Sum-rule bounds on the polarizability of isocyanogen

Isocyanogen, CNCN, is linear, in the order C–N–C′–N′ along z. It has C–N = 1.19 Å, N–C′ = 1.31 Å and C′–N′ = 1.16 Å. Ĥ is the Coulomb Hamiltonian of 8 electrons (18 more are frozen) in 8 orbitals: 8σ² 9σ² 2π⁴ of Hartree–Fock (RHF) in aug-cc-pVDZ, and the 4 virtual combinations spanning their coupled response to an electric field along z. Its rounded integrals define a finite-basis problem, not the continuum one. Energies are in Eh, with totals counted from E(RHF) = −184.581 Eh. The Fock levels are 8σ −0.610 (92% on N′), 9σ −0.553 (94% on C), 2π −0.481 (45% on N′), v₁ 0.078 (48% on C), v₂ 0.322 and v₃ 0.409. Percentages are uncertified weights of orbitals on atoms and, below, of vectors in excitations i → a of the RHF determinant (only the largest are listed).

ψ is the lowest of 492 ¹A₁ states (in C₂v). An excited state n, at ω above it, has strength s = |⟨n|Z|ψ⟩|², where Z sums the electrons' coordinates. Bound α_zz = 2Σs/ω in atomic units, from the sums m_k = Σsωᵏ, which are expectation values in ψ, and a sharp floor under ω. Bounds are rounded outwards. Widths are taken from the printed bounds; other table entries, intermediate steps and diagnostics use unrounded values.

Z takes ψ into 491 excited ¹A₁ states, as 73% 2π → v₁, 14% 9σ → v₂ and 7.5% 8σ → v₃. The lowest (97% 2π → v₁) has ω ≥ Δ = 0.282. Both ψ and Δ come from an untimed diagonalization, and are then verified. The sums are m₀ = 10.7771, m₁ = 4.75582, m₂ = 2.16522 and m₃ = 1.04386. Putting every ω at Δ gives Unsöld's α_zz ≤ 2m₀/Δ = 21.554/0.282 ≈ 76.5. The mean is a₁ = m₁/m₀ = 0.44129, so by convexity α_zz ≥ 21.554/0.44129 ≈ 48.8. With the variance b₁² = m₂/m₀ − a₁² ≈ 0.00617, the worst case is a 2×2 matrix with elements a₁, b₁ and a* that has one level at Δ. That needs a* = 0.282 + 0.00617/(0.44129 − 0.282) ≈ 0.3207, so α_zz ≤ 21.554/(0.44129 − 0.00617/0.3207) ≈ 51.1. From m₃ the true element is a₂ ≈ 0.8871, and 21.554/(0.44129 − 0.00617/0.8871) ≈ 49.62 is a lower bound again. In general the sums through m_2k fix k Lanczos steps, and α_zz = 2m₀/(a₁ − b₁²/(a₂ − b₂²/…)). As the derivatives of 1/ω alternate in sign, this is too low when cut off after a_k (Gauss), and too high when closed by the a* that puts a pole at Δ (Radau):
k | a_k | b_k | a* | α_zz ≥ | ≤ | width/middle
1 | 0.4413 | 0.07856 | 0.3207 | 48.8 | 51.1 | 4.6%
2 | 0.8871 | 0.3661 | 0.5186 | 49.62 | 49.96 | 0.68%
3 | 1.512 | 0.6334 | 0.6858 | 49.714 | 49.781 | 0.13%
4 | 2.189 | 0.9033 | 0.8250 | 49.727 | 49.743 | 0.032%
5 | 2.481 | 1.090 | 0.9986 | 49.7307 | 49.7348 | 0.0082%

The 5 steps take 2 ms. At k = 2, Gauss puts the rounded strengths 10.47 at 0.428 and 0.31 at 0.901, and Radau 0.72 at 0.282, 9.95 at 0.446 and 0.10 at 1.119. The uncertified spectrum's main lines are 9.77 at 0.420 (89% 2π → v₁), 0.608 at 0.578 (89% 9σ → v₂) and 0.236 at 0.681 (44% 8σ → v₂). Radau's pole at Δ gives 10% of its bound, but that level is dark. The upper side has 68% of the unrounded slack. The oscillator strengths sum to 2m₁ = 9.51, against 8 active electrons, and Kirkwood's continuum formula 4m₀²/8 = 58.07 is no lower bound here: it exceeds the upper one.

For comparison, coupled Hartree–Fock with all electrons and all of aug-cc-pVDZ gives α_zz = 55.1 (uncertified). At a frequency ν < 0.282, 2/ω becomes 1/(ω − ν) + 1/(ω + ν). At k = 5, the ν² coefficient of α_zz lies in [272.41, 272.90], and α_zz(ν) in:
ν | k = 1 | k = 2 | k = 5
0.085 | [50.7, 53.8] | [51.64, 52.16] | [51.7816, 51.7901]
0.17 | [57.3, 64.8] | [58.8, 60.5] | [59.119, 59.165]
0.25 | [71.9, 119.5] | [75.0, 89.3] | [75.91, 76.56]

Changing C′–N′ from 1.16 Å, with new orbitals:
C′–N′ | Δ | m₀ | a₁ | b₁ | α_zz at k = 1 | at k = 5
1.00 Å | 0.340 | 9.957 | 0.4790 | 0.0601 | [41.57, 42.46] | [41.9030, 41.9041]
1.30 Å | 0.240 | 11.37 | 0.4153 | 0.0955 | [54.7, 59.2] | [56.4776, 56.4868]
1.40 Å | 0.214 | 11.67 | 0.3973 | 0.107 | [58.7, 65.7] | [61.223, 61.240]

So α_zz rises at each step from 1.00 Å to 1.40 Å.